Weighted Anderson clusters for the spin-(2, ½) Heisenberg asymmetric sawtooth chain

Each cell n ∈ ℤ has spins aₙ and bₙ of lengths 2 and ½ (ħ = 1), and

H = Σₙ [−aₙ·bₙ + bₙ·aₙ₊₁ + 2 aₙ·aₙ₊₁].

Bound the ground-state energy per cell, e, by sharing each coupling among its copies in a finite cluster, equally and then optimally.

Gaps and percentage ranges come from the printed, rounded bounds, and the ranges are rounded outwards (lower ends down, upper ends up).

If the translates of K add up to H, then e is at least K's lowest level. All bounds are verified and rounded outwards. On the consecutive sites a₁, b₁, a₂, equal shares give

K = −a₁·b₁ + b₁·a₂ + 2 a₁·a₂.

For total spin ½, with a₁ + b₁ of length 3/2 or 5/2, the matrix is [[−42/5, −√6/5], [−√6/5, −68/5]]. The sectors of K begin at −11 − √7 ≈ −13.646 for total spin ½ (2 multiplets), −(16 + √37)/2 ≈ −11.041 for 3/2 (2), −3 − √13 ≈ −6.606 for 5/2 (2), (8 − √73)/2 ≈ −0.272 for 7/2 (2) and 8 for 9/2 (1). So e ≥ −13.646.

On the consecutive sites a₁, b₁, a₂, b₂, a₃ (written a₁…a₃), equal shares give

K = −(1/2) (a₁·b₁ + a₂·b₂) + (1/2) (b₁·a₂ + b₂·a₃) + a₁·a₂ + a₂·a₃.

The lowest sectors of K begin at −8.250 for total spin 0 (4 multiplets), −10.266 for 1 (12), −12.069 for 2 (17) and −10.482 for 3 (16). So e ≥ −12.069.

The lowest multiplet has ⟨b₁·a₂⟩ = −1.08 and ⟨b₂·a₃⟩ = −1.36; ⟨a₁·a₂⟩ = −4.940 and ⟨a₂·a₃⟩ = −4.925. To first order, moving part of a positive coupling to a copy with a higher mean raises the level. Optimizing and rounding gives

K = −0.5 a₁·b₁ − 0.5 a₂·b₂ + b₁·a₂ + a₁·a₂ + a₂·a₃.

The lowest sectors of K begin at −8.000 for total spin 0, −10 for 1, −12 for 2, −11.25 for 3 and −8 for 4. So e ≥ −12.

Matrix-product states of bond dimension χ give e ≤ −11.159 (χ = 2), −11.375 (χ = 4), −11.445 (χ = 8), −11.463 (χ = 16), −11.468 (χ = 32) and −11.469 (χ = 48). For 8 of the 12 clusters tried, picked by their results, the table has the lower bound with equal shares, that level's total spin, and the bound with optimized shares. A gap is the distance to −11.469 as a fraction of |e| ≈ 11.469.

cluster | spins | states | equal shares | total spin | gap | optimized | gap | time
a₁b₁a₂ | 3 | 50 | −13.646 | ½ | 19% | −13.646 | 19% | 0.02 s
a₁…b₂ | 4 | 100 | −13.646 | 0 | 19% | −13.646 | 19% | 0.02 s
a₁…a₃ | 5 | 500 | −12.069 | 2 | 5.2% | −12 | 4.6% | 0.07 s
a₁…b₃ | 6 | 1000 | −12.021 | 5/2 | 4.8% | −11.891 | 3.7% | 0.1 s
b₁…b₄ | 7 | 2000 | −12.044 | 2 | 5.0% | −11.891 | 3.7% | 0.2 s
a₁…a₄ | 7 | 5000 | −12.066 | ½ | 5.2% | −11.868 | 3.5% | 0.5 s
a₁…b₄ | 8 | 10000 | −12.051 | 0 | 5.1% | −11.867 | 3.5% | 1 s
b₁…b₅ | 9 | 20000 | −12.001 | ½ | 4.6% | −11.835 | 3.2% | 2 s

So −11.835 ≤ e ≤ −11.469. The lower bound comes from the row b₁…b₅, whose shares are listed below. Optimized, a₁…a₃ already beats the −12.001 of nine spins with equal shares. On a₁…b₃ optimizing gains 0.130. With the rest kept equal, reweighting aₙ·bₙ alone recovers 28% of the unrounded gain; bₙ·aₙ₊₁ alone, 47%; aₙ·aₙ₊₁ alone, 1% (separate gains need not add up).

On b₁…b₅, the rounded shares below, listed from left to right, prove e ≥ −11.835. At the optimum, some state of the lowest level gives all copies of a term one mean. The means are uncertified.

term | copies' means at equal shares | new shares | common mean at the optimum | trial state
aₙ·bₙ | 0.98, 0.97, 0.98, 0.88 | 0.39, 0.08, −1.01, −0.46 | 0.976 | 0.971
bₙ·aₙ₊₁ | −1.32, −1.15, −1.13, −1.34 | 0.09, 0.56, 0.47, −0.12 | −1.219 | −1.195
aₙ·aₙ₊₁ | −5.11, −4.49, −5.12 | 0.57, 0.97, 0.46 | −4.819 | −4.652

The classical energy is −10, so fluctuations deepen it by 14.6 to 18.4%. Linear spin-wave theory gives −11.4174, above [−11.835, −11.469].

With coupling J on aₙ·aₙ₊₁, the cluster a₁…a₃ has these rounded best shares. The upper bounds use χ ≤ 16.

J | equal-share bound | shares of aₙ·bₙ | bₙ·aₙ₊₁ | aₙ·aₙ₊₁ | e ≥ | e ≤
0.5 | −4.741 | −0.3, −0.7 | 0.7, 0.3 | 0.25, 0.25 | −4.730 | −4.561
1 | −7.162 | −0.25, −0.75 | 0.75, 0.25 | 0.5, 0.5 | −7.135 | −6.841
3 | −17.017 | 0.25, −1.25 | 1.25, −0.25 | 1.5, 1.5 | −16.903 | −16.128
4 | −21.983 | 0.5, −1.5 | 1.5, −0.5 | 2, 2 | −21.824 | −20.818